Anisotropic Rabi model: lowest level of a sector

A doublet (σz = ±1, σ₊ = σ₋† = |↑⟩⟨↓|) couples to an untruncated oscillator a. In units of a's quantum,
H = a†a + σz + 0.8(aσ₊ + a†σ₋) + (a†σ₊ + aσ₋).
Enclose the lowest energy E among the states that H connects to |0,↑⟩ (no quanta).

Bounds are rounded outwards (lower ones down, upper ones up). Gaps, misses and percentage errors come from the printed numbers.

aσ₋ annihilates |0,↑⟩, and a†σ₋ and a†σ₊ alternately generate |0,↑⟩, |1,↓⟩, |2,↑⟩, |3,↓⟩, |4,↑⟩, …. In this chain d(n) = ⟨n|H|n⟩ and β(n) = ⟨n−1|H|n⟩², counting sites from 0.
|2j,↑⟩: d(2j) = 2j + 1, β(2j) = 2j.
|2j+1,↓⟩: d(2j+1) = (2j+1) − 1 = 2j, β(2j+1) = 0.64(2j+1).
Thus d = 1, 0, 3, 2, 5, 4, 7, 6, … and β = 0, 0.64, 2, 1.92, 4, 3.2, 6, 4.48, ….

For any weight q > 0, a link can lower the energy by at most qψ(n)² + (β/q)ψ(n−1)², by a completed square. So H ≥ diag R, with R(n) = d(n) − q(n) − β(n+1)/q(n+1) and q(0) = 0. The weights q(2j) = 2j and q(2j+1) = 0.32(2j+1) give
R(2j) = 2j + 1 − 2j − 2 = −1,
R(2j+1) = 2j − 0.32(2j+1) − 1 = 1.36j − 1.32.
So R = −1, −1.32, −1, 0.04, −1, … and E ≥ R(1) = −1.32.

Now keep sites 0 to 6 exact. For the tail, q(2j) = 0.625(2j) and q(2j+1) = 0.625(2j+1) give
R(2j) = 2j + 1 − 0.625(2j) − 1.024 = 0.75j − 0.024,
R(2j+1) = 2j − 0.625(2j+1) − 1.6 = 0.75j − 2.225.
Beyond site 6, R(n) ≥ R(7) = 0.025 ≥ x = −0.971, so there the pivots of H − x, eliminated inwards by p(n) = d(n) − x − β(n+1)/p(n+1), are at least q(n). From q(7) = 4.375, rounding down:
p(6): 7.971 − 4.48/4.375 → 6.947
p(5): 4.971 − 6/6.947 → 4.107
p(4): 5.971 − 3.2/4.107 → 5.191
p(3): 2.971 − 4/5.191 → 2.2
p(2): 3.971 − 1.92/2.2 → 3.098
p(1): 0.971 − 2/3.098 → 0.325
p(0): 1.971 − 0.64/0.325 → 0.001
All are positive, so E ≥ −0.971. The state ψ = (41, −100, 46, −29, 11, −5, 1) has Σψ² = 14785 and Σdψ² = 1681 + 6348 + 1682 + 605 + 100 + 7 = 10423, and the links subtract 2(4100√0.64 + 4600√2 + 1334√1.92 + 319√4 + 55√3.2 + 5√6) ≥ 24764, so ⟨H⟩ ≤ (10423 − 24764)/14785 ≤ −0.969.

The coupling lowers the level by S = d(1) − E ≈ 0.970. Each row is a separate certificate, whose pivots keep more digits than the worked ones.
last site kept | lower (pivots) | upper (chain cut there) | gap/S | time
1 | −1.83 | −0.44 | 1.4 | 3 ms
2 | −1.48 (tail) | −0.86 | 0.64 | 3 ms
4 | −0.9727 | −0.9650 | 0.0079 | 4 ms
6 | −0.97045 | −0.97027 | 1.9e-4 | 4 ms
8 | −0.9703903 | −0.9703882 | 2.2e-6 | 4 ms
10 | −0.970389606 | −0.970389592 | 1.4e-8 | 6 ms
(tail): set by the least R further out.

The bound −1.32 misses by 36% of S, of which 47% is ⟨R⟩ − R(1) and 53% the dropped squares. Uncertified, ⟨a†a⟩ ≈ 1.17 and ⟨σz⟩ ≈ −0.475.

Second-order perturbation theory about site 1 gives 0 − 0.64/1 − 2/3 ≈ −1.307, which is too low by 35% of S. Without the even links (rotating-wave approximation) the lowest level is in the pair |0,↑⟩, |1,↓⟩, at 0.5 − √(0.5² + 0.64) ≈ −0.4434, which is too high by 54% of S.

With the couplings scaled by λ, new round weights, and the miss and S taken from each row's upper bound:
λ | bound from the least R | E | its miss/S
0.25 | −0.1025 | [−0.0785, −0.0784] | 31%
0.5 | −0.3750 | [−0.2878, −0.2877] | 30%
1.5 | −2.650 | [−1.967, −1.966] | 35%
2 | −4.50 | [−3.34, −3.33] | 35%
3 | −9.60 | [−7.34, −7.33] | 31%